Spin conditions in density-matrix bounds: the 1-fluorovinyl radical (H₂CCF), (7e, 6o)

The model geometry is planar Cs, with these bond lengths in Å: C1–C2 1.32; C2–F 1.30; C1–H1 1.09; C1–H2 1.09. Angles: F–C2–C1 131°, H1–C1–C2 120°, H2–C1–C2 121°. Dihedral: H1–C1–C2–F 180°. H is the Coulomb Hamiltonian of 7 electrons in the 6 natural orbitals of a ²A′ CASSCF/cc-pVDZ solution, with 8 inner orbitals (7 a′, 1 a″) kept full. This finite model is defined by its integrals in double precision, and its lower bounds say nothing about the continuum.

Orbitals (Cs labels; main atomic weights):
1 (a′): on F; F 2p 81%
2 (a′): σ(C2–F); F 2p 69%, C2 2p 19%
3 (a″): π(C1–C2); C1 2p 54%, C2 2p 45%
4 (a′): on C2; C2 2p 65%, C2 2s 22%
5 (a″): π*(C1–C2); C2 2p 52%, C1 2p 46%
6 (a′): σ*(C2–F); C2 2p 43%, F 2p 20%, non-valence 12%

The determinant Φ with occupations |222100⟩ and unpaired spins up lies at −176.2399 hartree. E is H's lowest doublet eigenvalue, in millihartree (mEh) from there, and −E will be called the correlation energy. How much does each way of imposing the spin tighten the lower bound, and can the bounds order the doublet and the quartet of this H?

Energy bounds are rounded outwards (lower ones down, upper ones up). The gaps and percentages that follow come from the printed numbers.

⟨H⟩ is linear in the one- and two-electron density matrices (the moments), so its minimum under conditions that every state obeys is a lower bound, here certified in interval arithmetic. The minimizing moments are called the optimum. With annihilators a, occupations n = a†a and their total N, ⟨B†B⟩ ≥ 0 for any linear combination B of monomials aa (D), a†a† (Q) or a†a (G). For aaa (T1) or a†aa (T2), the three-electron terms cancel in ⟨B†B + BB†⟩ ≥ 0. T2′ is ⟨B†B + CC†⟩ ≥ 0, where C is of type a†aa and B adds single annihilators to it.

Full CI (108 ²A′ functions) gives a state Ψ with the leading weights |222100⟩ 0.935, |220120⟩ 0.038, |221110⟩ 0.014, |202102⟩ 0.0073, |112201⟩ 0.0021, |121210⟩ 0.00097 and occupations 1.996, 1.980, 1.908, 1.003, 0.092, 0.021. Ψ proves E ≤ −60.247 and is numerically exact, so a lower bound's gap to that is its own slack. The lowest quartet (⁴A′, led by |221110⟩ 0.987, |201112⟩ 0.0078) is at most 126.319 and the lowest sextet (⁶A′, led by |121111⟩ 0.980, |211111⟩ 0.013) is at most 959.1.

With only ⟨X(N − 7)⟩ = 0, for X = 1 or a†a, every spin is admitted. ⟨X(S_z − 1/2)⟩ = 0 admits every S ≥ 1/2. ⟨S²⟩ = 3/4 can also be put on spin-averaged moments. One can also fix ⟨S²⟩ together with any S_z of the doublet. In the top component, S_z = 1/2, which is Ψ's and has 4 ↑ and 3 ↓ electrons, ⟨S₋S₊⟩ = 3/4 − 1/2×3/2 = 0, so ⟨XS₊⟩ = 0 as well.

Lower bounds on E, with gaps over the correlation energy:
imposed | moments | DQG | DQG+T1 | DQG+T1+T2′ | seconds | ⟨S²⟩ at DQG
no spin | 204 | −66.66 (11%) | −62.50 (3.7%) | −60.386 (0.23%) | 0.1/0.2/0.9 | 0.74
S², averaged | 204 | −66.65 (11%) | −62.068 (3.0%) | −60.386 (0.23%) | 0.1/0.2/0.8 | 0.75
S_z = 1/2 alone | 500 | −62.82 (4.3%) | −60.798 (0.91%) | −60.280 (0.055%) | 0.4/0.7/3.5 | 0.75
S², S_z = 1/2, S₊ | 500 | −62.75 (4.2%) | −60.756 (0.84%) | −60.277 (0.050%) | 0.4/0.7/3.7 | 0.75

The top component closes 61% of the averaged DQG gap.

Even in the top component, the DQG optimum violates T1, for example on orbitals 1 [on F], 2 [σ(C2–F)], 4 [on C2] and 6 [σ*(C2–F)]. Take B₁ = a₄↑a₂↓a₁↓ and B₂ = a₆↓a₄↓a₄↑ (braces are anticommutators).
rounded mean of | Ψ | DQG
{B₁†, B₁} = n₁↓n₂↓n₄↑ + (1−n₁↓)(1−n₂↓)(1−n₄↑) = 1 − n₁↓ − n₂↓ − n₄↑ + n₁↓n₂↓ + n₁↓n₄↑ + n₂↓n₄↑ | 0.9781 | 0.9792
{B₂†, B₂} = n₄↑n₄↓n₆↓ + (1−n₄↑)(1−n₄↓)(1−n₆↓) | 0.0013 | 0.0002
{B₁†, B₂} = [n₄↑ + (1−n₄↑)]a†₁↓a†₂↓a₆↓a₄↓ = a†₁↓a†₂↓a₆↓a₄↓ | −0.0304 | −0.0341
In the last column the cross term's size exceeds the Cauchy–Schwarz limit √(0.9792×0.0002) = 0.0140. For B = B₁ + 19B₂, ⟨B†B + BB†⟩ = 0.9792 + 361×0.0002 − 38×0.0341 = −0.2444, against 0.2922 in Ψ. Alone, this 2×2 block gains next to nothing.

There too, the DQG optimum violates T2, for example on orbitals 2 [σ(C2–F)], 3 [π(C1–C2)], 5 [π*(C1–C2)] and 6 [σ*(C2–F)]. Take B₁ = a†₅↑a₆↓a₆↑ and B₂ = a†₃↓a₆↓a₂↓.
rounded mean of | Ψ | DQG
{B₁†, B₁} = (1−n₅↑)n₆↑n₆↓ + n₅↑(1−n₆↑)(1−n₆↓) = n₅↑ − n₅↑n₆↑ − n₅↑n₆↓ + n₆↑n₆↓ | 0.0582 | 0.0550
{B₂†, B₂} = n₂↓(1−n₃↓)n₆↓ + (1−n₂↓)n₃↓(1−n₆↓) | 0.0010 | −0.0002
{B₁†, B₂} = [n₆↓ + (1−n₆↓)]a†₃↓a†₆↑a₅↑a₂↓ = a†₃↓a†₆↑a₅↑a₂↓ | 0.0037 | 0.0074
The last column's −0.0002 for B₂ is already impossible, and the cross term makes it worse. For B = B₁ − 5B₂, ⟨B†B + BB†⟩ = 0.0550 − 25×0.0002 − 10×0.0074 = −0.0240, against 0.0462 in Ψ. Alone, this 2×2 block gives E ≥ −62.72, closing 1.2% of the gap.

With averaged moments, the DQG optimum violates T1, for example on orbitals 3 [π(C1–C2)], 4 [on C2] and 5 [π*(C1–C2)]. Take B₁ = a₅↓a₅↑a₄↑ and B₂ = a₅↑a₄↓a₃↑.
rounded mean of | averaged Ψ | DQG
{B₁†, B₁} = n₄↑n₅↑n₅↓ + (1−n₄↑)(1−n₅↑)(1−n₅↓) = 1 − n₄↑ − n₅↑ − n₅↓ + n₄↑n₅↑ + n₄↑n₅↓ + n₅↑n₅↓ | 0.491 | 0.496
{B₂†, B₂} = n₃↑n₄↓n₅↑ + (1−n₃↑)(1−n₄↓)(1−n₅↑) | 0.010 | 0.004
{B₁†, B₂} = −[n₅↑ + (1−n₅↑)]a†₄↑a†₅↓a₄↓a₃↑ = −a†₄↑a†₅↓a₄↓a₃↑ | −0.056 | −0.064
In the last column the cross term's size exceeds the Cauchy–Schwarz limit √(0.496×0.004) = 0.045. For B = B₁ + 6B₂, ⟨B†B + BB†⟩ = 0.496 + 36×0.004 − 12×0.064 = −0.128, against 0.179 in the averaged Ψ.

The quartet is bounded with averaged moments and ⟨S²⟩ = 15/4. With the top component's bounds and the two trial energies, that encloses its height above the doublet.
conditions | quartet ≥ | at least | at most
DQG | 120.42 | 120.42 − (−60.247) = 180.667 | 126.319 − (−62.75) = 189.069
DQG+T1 | 125.703 | 125.703 − (−60.247) = 185.950 | 126.319 − (−60.756) = 187.075
DQG+T1+T2′ | 126.194 | 126.194 − (−60.247) = 186.441 | 126.319 − (−60.277) = 186.596
DQG proves that the doublet is the lower of the two in these orbitals, and the last rung pins the splitting to a width of 0.155, or 0.083% of the trial energies' difference.